11 particles with the Coulomb repulsion 1/r in a periodic 2D cell

11 identical classical particles lie in a periodic cell of area 11, which is a √3 : 2 rectangle. They and their images interact by v(r) = 1/r, in a uniform neutralizing background. Enclose e₀, the least value of the energy per particle e.

Bounds, including those on the frustration, are rounded outwards (lower ones down, upper ones up). Gaps come from the printed bounds.

The edges are 3.086, 3.564, and the wave exp(2πik·x) with indices (n₁ n₂) has k² = q/38.105, where q = 4n₁² + 3n₂². Take Ewald's split v = s + w with s = erfc(√π r)/r, and let a hat denote the Fourier transform. Then e = b + ½ Σ s(r) + ½ Σ m ŵ(k). The first sum is over a particle's partners and images, averaged over particles, and the second over k ≠ 0, with m = |Σ exp(2πik·x)|²/121. The constant is b = [−ŝ(0) − w(0)]/2 = −2. Both sums are nonnegative, and a particle's own images give 3.31×10⁻¹⁵, so e₀ ≥ −2.0000.

A Bravais lattice fits if its reciprocal basis has integer indices with determinant ±11. The best found are:
basis | q | first three r (partners) | ½ Σ s | ½ Σ m ŵ | e, at most
(3 1) (2 −3) | 39, 43 | 1.012 (2), 1.062 (2), 1.168 (2) | 0.021313 | 0.021313 | −1.95737
(1 3) (3 −2) | 31, 48 | 0.902 (2), 1.122 (2), 1.326 (2) | 0.0315 | 0.0315 | −1.9370
(2 −1) (1 5) | 19, 79 | 0.706 (2), 1.412 (2), 1.44 (2) | 0.1093 | 0.1093 | −1.781
(1 2) (4 −3) | 16, 91 | 0.648 (2), 1.296 (2), 1.545 (2) | 0.162 | 0.162 | −1.676
None of 304 numerical descents beats the first.

Following Delsarte and Yudin, move a function g(x) = Σ g_k cos(2πk·x)/11 from the first sum to the second. Both stay nonnegative if g lies below s summed over images and g_k ≥ −ŵ(k), and the bound rises by [g₀ − g(0)]/2. Linear programs find g, and Taylor bounds on boxes prove the inequality. Gaps are relative to the 0.0426 between b and the upper bound. Unused waves have g_k = 0, so their ½ Σ m ŵ is dropped, which is listed for the best trial on the same scale. The relaxed (dual) optimum can give an unused wave an impossible m ≤ −0.002, and the first with k² < 5.5 is named.
q up to | waves | lower bound | gap | dropped | violated | seconds
12 | 10 | −1.9914 | 80% | 50% | m(1 2) = −0.38 | 0.2
19 | 20 | −1.9821 | 58% | 50% | m(0 3) = −0.10 | 0.2
39 | 36 | −1.9743 | 40% | 24% | m(3 3) = −0.0070 | 0.2
84 | 78 | −1.95856 | 2.8% | under 0.1% | m(2 5) = −0.11 | 0.4
127 | 118 | −1.95755 | 0.42% | under 0.1% | m(0 7) = −0.029 | 0.9
192 | 172 | −1.95755 | 0.42% | under 0.1% | m(7 0) = −0.072 | 0.9
So −1.95755 ≤ e₀ ≤ −1.95737.

Some waves of the best certificate, with m averaged over those related by symmetry (uncertified; 0 means zero within the solvers' tolerance):
indices | number | q | k | ŵ | ŵ + g_k | m, relaxed | m, trial
(0 1) | 2 | 3 | 0.281 | 1.72 | 1.71 | 0 | 0
(1 0) | 2 | 4 | 0.324 | 1.29 | 1.27 | 0 | 0
(1 1) | 4 | 7 | 0.429 | 0.659 | 0.630 | 0 | 0
(0 2) | 2 | 12 | 0.561 | 0.284 | 0.246 | 0 | 0
(1 2) | 4 | 16 | 0.648 | 0.161 | 0.119 | 0 | 0
(2 0) | 2 | 16 | 0.648 | 0.161 | 0.134 | 0 | 0
(2 1) | 4 | 19 | 0.706 | 0.109 | 0.0726 | 0 | 0
(0 3) | 2 | 27 | 0.842 | 0.0414 | 0.0025 | 0 | 0
(2 2) | 4 | 28 | 0.857 | 0.0369 | 0.00618 | 0 | 0
(1 3) | 4 | 31 | 0.902 | 0.0263 | 0 | 0.028 | 0
(3 0) | 2 | 36 | 0.972 | 0.0153 | 0 | 0.054 | 0
(3 1) | 4 | 39 | 1.012 | 0.0111 | 0 | 0.36 | 0.50
(2 3) | 4 | 43 | 1.062 | 0.00730 | 0 | 0.40 | 0.50
(0 4) | 2 | 48 | 1.122 | 0.00437 | 0 | 0.30 | 0
(3 2) | 4 | 48 | 1.122 | 0.00437 | 0 | 0.23 | 0
(1 4) | 4 | 52 | 1.168 | 0.00292 | 0 | 0.30 | 0.50
(3 3) | 4 | 63 | 1.286 | 0.000986 | 0 | 0.011 | 0
(2 4) | 4 | 64 | 1.296 | 0.000895 | 0 | 0.0058 | 0
(4 0) | 2 | 64 | 1.296 | 0.000895 | 0.00018 | 0 | 0
Over all waves, and from unrounded values, the trial's ½ Σ (ŵ + g_k) m is under 1% of the gap, and its pairs' s − g is the rest.

The infinite triangular crystal has e = −1.960516. This cell provably frustrates it, by between 0.00296 and 0.00315 per particle.